Bounds on the lowest ²A₂″ and ⁴E″ levels of H₆³⁺ (triangular prism, R = 3 bohr)

Three electrons move in the continuum around fixed nuclei: a right triangular prism with every edge R has H(1), H(2) and H(3) at its base, and H(4), H(5) and H(6) above them in that order, where R = 3. In atomic units Ĥ = h₁ + h₂ + h₃ + 1/r₁₂ + 1/r₁₃ + 1/r₂₃, with h = −∇²/2 − 1/r_H(1) − 1/r_H(2) − 1/r_H(3) − 1/r_H(4) − 1/r_H(5) − 1/r_H(6). Energies omit the nuclear repulsion, 9·1/3 + 6·1/4.243 ≈ 4.414. The point group is D3h, with H(1) at (1.73, 0, −1.50) and the others placed by symmetry. In each of the sectors ²A₂″ (transforming like z) and ⁴E″ (transforming like xz), the levels are E₀ ≤ E₁ ≤ …, with each multiplet counted once. Enclose E₀.

Bounds are rounded outwards (lower ones and ρ down, upper ones up). Percentage gaps come from the printed numbers.

The simplest bound unites the centres. With the hydrogen-like g_A = −∇²/2 − 6/r_A, h = (1/6)g_H(1) + (1/6)g_H(2) + (1/6)g_H(3) + (1/6)g_H(4) + (1/6)g_H(5) + (1/6)g_H(6), so dropping the repulsion and filling each g's shells gives at least −40.5 for doublets (1s² 2s) and −27 for quartets (1s 2s 2p). The states of h below −0.81 are counted by the eigenvalues above 1 of its Birman–Schwinger kernel. Expanding that in 1224 Sturmians, with a bound on the rest, shows that eigenvalue number 27 is at most 0.983, so there are only 26: 6×a₁′ + 3×a₂″ + 5×e′ + 3×e″ + a₂′. Gaussian orbitals |i⟩ approximate those. Bounds on their residuals prove h ≥ Σ eᵢ|i⟩⟨i| − 0.81(1 − P), where P projects on all 26. These are the main ones used below, with their radius about the centre of charge and their e:

orbital | √⟨r²⟩ | e
1a₁′ | 2.06 | −2.2891
1a₂″ | 2.42 | −2.0190
1e′ | 2.46 | −1.9383
1e″ | 2.70 | −1.7020
2a₁′ | 2.9 | −1.4315
2e′ | 3.0 | −1.3557

Without repulsion a configuration has its bare energy, the sum of its e. Bazley's projection restores part of the repulsion: by Cauchy–Schwarz, 1/r₁₂ is at least the operator that is (Q r₁₂ Q)⁻¹ on a set Q of orbital pairs and 0 elsewhere. One use of it is to split Ĥ into pairs, as half the sum of hᵢ + hⱼ + 2/rᵢⱼ. Each term is then above −3.725 (³A₂″) as a triplet and −3.841 (¹A₁′) as a singlet. That gives (3/4)(−3.725 − 3.841) ≥ −5.675 for doublets, which have on average 3/2 pairs of each kind, and (3/2)(−3.725) ≥ −5.588 for quartets, whose three pairs are all triplets. With the three projected repulsions kept together, a state with an electron outside P is only known to lie above the other two electrons' bound plus that electron's −0.81. That is a ceiling on the bounds, at −4.179 − 0.81 = −4.989 for doublets and −4.008 − 0.81 = −4.818 for quartets. With all pairs in Q, the sectors with the lowest bounds are:

sector | lowest configuration | bare | configurations | E₀ ≥
²A₂″ | (1a₁′)² 1a₂″ | −2.2891 − 2.2891 − 2.0190 = −6.5972 | 514 | −5.530
²E′ | (1a₁′)² 1e′ | −2.2891 − 2.2891 − 1.9383 = −6.5165 | 1004 | −5.462
²A₁′ | 1a₁′ (1a₂″)² | −2.2891 − 2.0190 − 2.0190 = −6.3271 | 543 | −5.315
²E″ | (1a₁′)² 1e″ | −2.2891 − 2.2891 − 1.7020 = −6.2802 | 948 | −5.299
²A₂′ | 1a₁′ (1e′)² | −2.2891 − 1.9383 − 1.9383 = −6.1657 | 458 | −5.099
⁴E″ | 1a₁′ 1a₂″ 1e′ | −2.2891 − 2.0190 − 1.9383 = −6.2464 | 435 | −5.326
⁴A₂′ | 1a₁′ (1e′)² | −2.2891 − 1.9383 − 1.9383 = −6.1657 | 227 | −5.261
⁴E′ | 1a₁′ 1a₂″ 1e″ | −2.2891 − 2.0190 − 1.7020 = −6.0101 | 429 | −5.114
⁴A₂″ | 1a₁′ 1e′ 1e″ | −2.2891 − 1.9383 − 1.7020 = −5.9294 | 221 | −5.018
⁴A₁″ | 1a₁′ 1e′ 1e″ | −2.2891 − 1.9383 − 1.7020 = −5.9294 | 217 | −4.997

The next bare energies in ²A₂″ are 1a₁′ 1e′ 1e″ at −5.9294, 1a₂″ (1e′)² at −5.8956 and 1a₁′ 1a₂″ 2a₁′ at −5.7396. The next bare energies in ⁴E″ are 1a₁′ 1e′ 1e″ at −5.9294, 1a₁′ 1a₂″ 2e′ at −5.6638 and (1e′)² 1e″ at −5.5786. With Q limited to pairs of the lowest orbitals (17 s in all), the ceiling and the first two levels' bounds are:

orbitals | ²A₂″ ceiling | E₀ ≥ | E₁ ≥ | ⁴E″ ceiling | E₀ ≥ | E₁ ≥
2 | −5.038 | −5.930 | −5.930 | −5.038 | −5.962 | −5.930
4 | −5.005 | −5.637 | −5.570 | −4.834 | −5.637 | −5.423
6 | −5.004 | −5.558 | −5.453 | −4.831 | −5.377 | −5.357
9 | −4.995 | −5.546 | −5.362 | −4.822 | −5.344 | −5.090
13 | −4.992 | −5.537 | −5.246 | −4.820 | −5.335 | −5.087
19 | −4.990 | −5.533 | ceiling | −4.819 | −5.329 | −5.041
26 | −4.989 | −5.530 | ceiling | −4.818 | −5.326 | −5.037

For a normalized ψ of K symmetrized correlated Gaussians, λ = ⟨Ĥ⟩ is an upper bound and r = (Ĥ − λ)ψ is the residual. If λ < ρ ≤ E₁, then (Ĥ − E₀)(Ĥ − ρ) ≥ 0, which gives Temple's E₀ ≥ λ − ‖r‖²/(ρ − λ). Even with half its kinetic energy, h is certified to stay above −3.1. So with T the electrons' kinetic energy and any s > 0, Ĥ + c ≥ (T + s)/2 for c = 9.3 + s/2. Dividing the product by Ĥ + c discounts the residual's short wavelengths, and gives the weighted bound E₀ ≥ λ − μ(ρ + c)/(ρ − λ) for a certified μ ≥ 2⟨r|(T + s)⁻¹|r⟩. Both norms are rounded up far enough to cover the rounding of λ.

²A₂″ has ρ = −4.989, s = 2 and c = 10.3:

K | λ | ‖r‖² | μ | Temple's bound | weighted bound | seconds
1 | −5.390 | 0.919 | 0.164 | −7.69 | −7.563 | 0.2
2 | −5.436 | 0.723 | 0.0896 | −7.06 | −6.501 | 0.4
4 | −5.465 | 0.635 | 0.0582 | −6.80 | −6.115 | 1
8 | −5.493 | 0.413 | 0.0230 | −6.313 | −5.736 | 2.6
16 | −5.503 | 0.352 | 0.00989 | −6.188 | −5.606 | 8.2
32 | −5.5066 | 0.157 | 0.00334 | −5.810 | −5.5409 | 34
64 | −5.5079 | 0.103 | 0.00106 | −5.707 | −5.5188 | 120

In the last row ρ − λ = 0.5189, so the weighted bound subtracts 0.00106·5.311/0.5189 ≤ 0.0109.

⁴E″ has ρ = −5.037, s = 2 and c = 10.3:

K | λ | ‖r‖² | μ | Temple's bound | weighted bound | seconds
1 | −5.105 | 0.912 | 0.216 | −18.6 | −21.823 | 0.1
2 | −5.227 | 0.740 | 0.0898 | −9.13 | −7.715 | 0.3
4 | −5.267 | 0.644 | 0.0554 | −8.07 | −6.535 | 0.8
8 | −5.290 | 0.472 | 0.0335 | −7.16 | −5.987 | 2.4
16 | −5.303 | 0.368 | 0.0135 | −6.69 | −5.571 | 9.2
32 | −5.3093 | 0.254 | 0.00506 | −6.243 | −5.4071 | 36
64 | −5.3111 | 0.145 | 0.00155 | −5.841 | −5.3409 | 130

In the last row ρ − λ = 0.2741, so the weighted bound subtracts 0.00155·5.263/0.2741 ≤ 0.0298.

Here are the lower bounds together. In brackets is each one's gap to the best upper bound, relative to the ionization energy (the ion's ground energy, from a separate trial function, less this level's upper bound: −4.170 + 5.507 = 1.337 for ²A₂″) and the mean electron repulsion (0.887 for ⁴E″).

method | ²A₂″ | ⁴E″
united centres | −40.5 (2617%) | −27 (2445%)
bare | −6.5972 (81%) | −6.2464 (105%)
pairs | −5.675 (12%) | −5.588 (31%)
Bazley, 26 orbitals | −5.530 (1.7%) | −5.326 (1.7%)
Temple | −5.707 (15%) | −5.841 (60%)
weighted | −5.5188 (0.82%) | −5.3409 (3.4%)
E₀ ∈ | [−5.5188, −5.5079] | [−5.326, −5.3111]

⁴E″ − ²A₂″ is in [0.1819, 0.2077], and the first row whose bound on ⁴E″ proves that order is "Bazley, 26 orbitals". Adding at least 4.414 for the centres puts ²A₂″ above −1.105, at least 0.395 above separated ground-state H + H + H + H⁺ + H⁺ + H⁺ (−1/2 − 1/2 − 1/2 = −1.5). Adding at least 4.414 for the centres puts ⁴E″ above −0.912, at least 0.588 above separated ground-state H + H + H + H⁺ + H⁺ + H⁺. The lowest doublet is ²A₂″, as the same methods give ²E′ ≥ −5.462, ²A₁′ ≥ −5.315, ²E″ ≥ −5.299 and at least −5.099 in every other sector. The lowest quartet is ⁴E″, as the same methods give ⁴A₂′ ≥ −5.261, ⁴E′ ≥ −5.114, ⁴A₂″ ≥ −5.018 and at least −4.997 in every other sector. The last trial functions have these means, which are not bounds (Σ runs over the electrons or their pairs, and equivalent centres are averaged):

state | kinetic energy | r₁₂ | Σ1/rᵢⱼ | Σ1/r_H(1)
²A₂″ | 1.350 | 3.52 | 0.988 | 1.308
⁴E″ | 1.640 | 3.74 | 0.887 | 1.306